Gap of an XYZ ferromagnet at its factorizing field on the breathing kagome lattice

Spins ½ sit on the breathing kagome lattice (each site has 2 up-triangle bonds and 2 down-triangle bonds). H sums a term h over the bonds: P + 3Q on up-triangle bonds and (1/2)P + (3/2)Q on down-triangle bonds, where P projects on 3|↑↑⟩ − 5|↓↓⟩ and Q on the singlet. Bound the least nonzero level Δ in the limit of large tori.

All bounds are rounded outwards (lower ones down, upper ones up). The percentage width comes from the printed bounds.

In Pauli matrices, h = 1 − (33/34)XX′ − (9/17)YY′ − (1/2)ZZ′ − (2/17)(Z + Z′) on up-triangle bonds and h = 1/2 − (33/68)XX′ − (9/34)YY′ − (1/4)ZZ′ − (1/17)(Z + Z′) on down-triangle bonds. The two uniform products of |↑⟩ ± (√15/5)|↓⟩ have zero energy, and overlap by 1/4 per site.

Upper bounds. Call one ground state's spin 0 and the orthogonal spin 1. Then h on up-triangle bonds gives 01 the energy 33/17 and 11 the energy 2/17, with amplitude −18/17 for 01 ↔ 10 and −√15/17 for 01 ↔ 11; h on down-triangle bonds gives 01 the energy 33/34 and 11 the energy 1/17, with amplitude −9/17 for 01 ↔ 10 and −√15/34 for 01 ↔ 11. Waves of a few flips become orthogonal to both ground states on large tori. One flip spread evenly over all sites costs 2 × 15/17 + 2 × 15/34 = 45/17. The normalized uniform waves of one flip, two on up-triangle bonds and two on down-triangle bonds have the matrix [[45/17,−2√15/17,−√15/17], [−2√15/17,98/17,0], [−√15/17,0,148/17]], whose lowest level gives Δ ≤ 2.58. Bloch waves of all configurations within 1, 2, 3 moves of one flip (9, 35, 152 per cell, 0.08 s) give 2.58, 2.57, 2.56, and 96.5% of the best one's weight is on single flips. Allowing up to 5 moves gains nothing in the first 3 digits.

Lower bounds come from H² ≥ γH. In H², products of disjoint bonds are ≥ 0, and adjacent ones obey {h,h′} ≥ −c(h + h′), with c set by the worse parity sector of three spins:
down-triangle then down-triangle, on ↓↑↑, ↑↓↑, ↑↑↓, ↓↓↓: h + h′ = [[60,−51,0,−15], [−51,102,−51,0], [0,−51,60,−15], [−15,0,−15,50]]/68, {h,h′} = [[459,−1530,1413,−570], [−1530,2601,−1530,765], [1413,−1530,459,−570], [−570,765,−570,625]]/2312, c = 159/340
down-triangle then up-triangle, on ↓↑↑, ↑↓↑, ↑↑↓, ↓↓↓: h + h′ = [[69,−51,0,−30], [−51,153,−102,0], [0,−102,111,−15], [−30,0,−15,75]]/68, {h,h′} = [[459,−1530,1413,−570], [−1530,2601,−1530,765], [1413,−1530,459,−570], [−570,765,−570,625]]/1156, c = 0.6668 ≤ 0.667
up-triangle then up-triangle, on ↓↑↑, ↑↓↑, ↑↑↓, ↓↓↓: h + h′ = [[60,−51,0,−15], [−51,102,−51,0], [0,−51,60,−15], [−15,0,−15,50]]/34, {h,h′} = [[459,−1530,1413,−570], [−1530,2601,−1530,765], [1413,−1530,459,−570], [−570,765,−570,625]]/578, c = 159/170
Also h ≤ h² ≤ 3h on up-triangle bonds and (1/2)h ≤ h² ≤ (3/2)h on down-triangle bonds. So the weakest bonds, the up-triangle ones, are left with γ = 1 − 2 × 159/170 − 4 × 0.667 ≈ −3.5, which proves nothing.

Knabe's argument squares the star of bonds at each site, which counts each adjacent pair once and each h² twice. The star of 4 has gap ≥ 0.73. Then the weakest bonds, the up-triangle ones, are left with γ = 0.73 + 0.73 − 3 ≈ −1.5, which proves nothing.
The triangles of bonds have gap 26/17 or 13/17. Square each instead, correct the count of h², and pay c for the adjacent pairs left over. Then the weakest bonds, the down-triangle ones, are left with γ = 1 × 13/17 − 4 × 0.667 ≈ −1.9, which proves nothing.

A semidefinite program instead splits H² − γH, sharing out its nearby products and each P and Q among clusters so that every cluster's operator is ≥ 0:
clusters added | shapes so far | unknown weights | Δ ≥ | seconds
three connected sites | 3 | 8 | 0.395 | 0.04
a site with its neighbours and all their mutual bonds | 4 | 24 | 1.19 | 0.06
loops of 3 and 6 sites | 5 | 32 | 1.49 | 0.1
all connected sets of 4 | 11 | 76 | 1.56 | 0.2
all connected sets of 5 | 24 | 264 | 1.97 | 0.6
two loops with a common bond, up to 7 sites | 26 | 316 | 2.31 | 0.9
Without the products of disjoint bonds, the last row would give 0.982.

So 2.31 ≤ Δ ≤ 2.56, a width of 9.8% of the upper bound.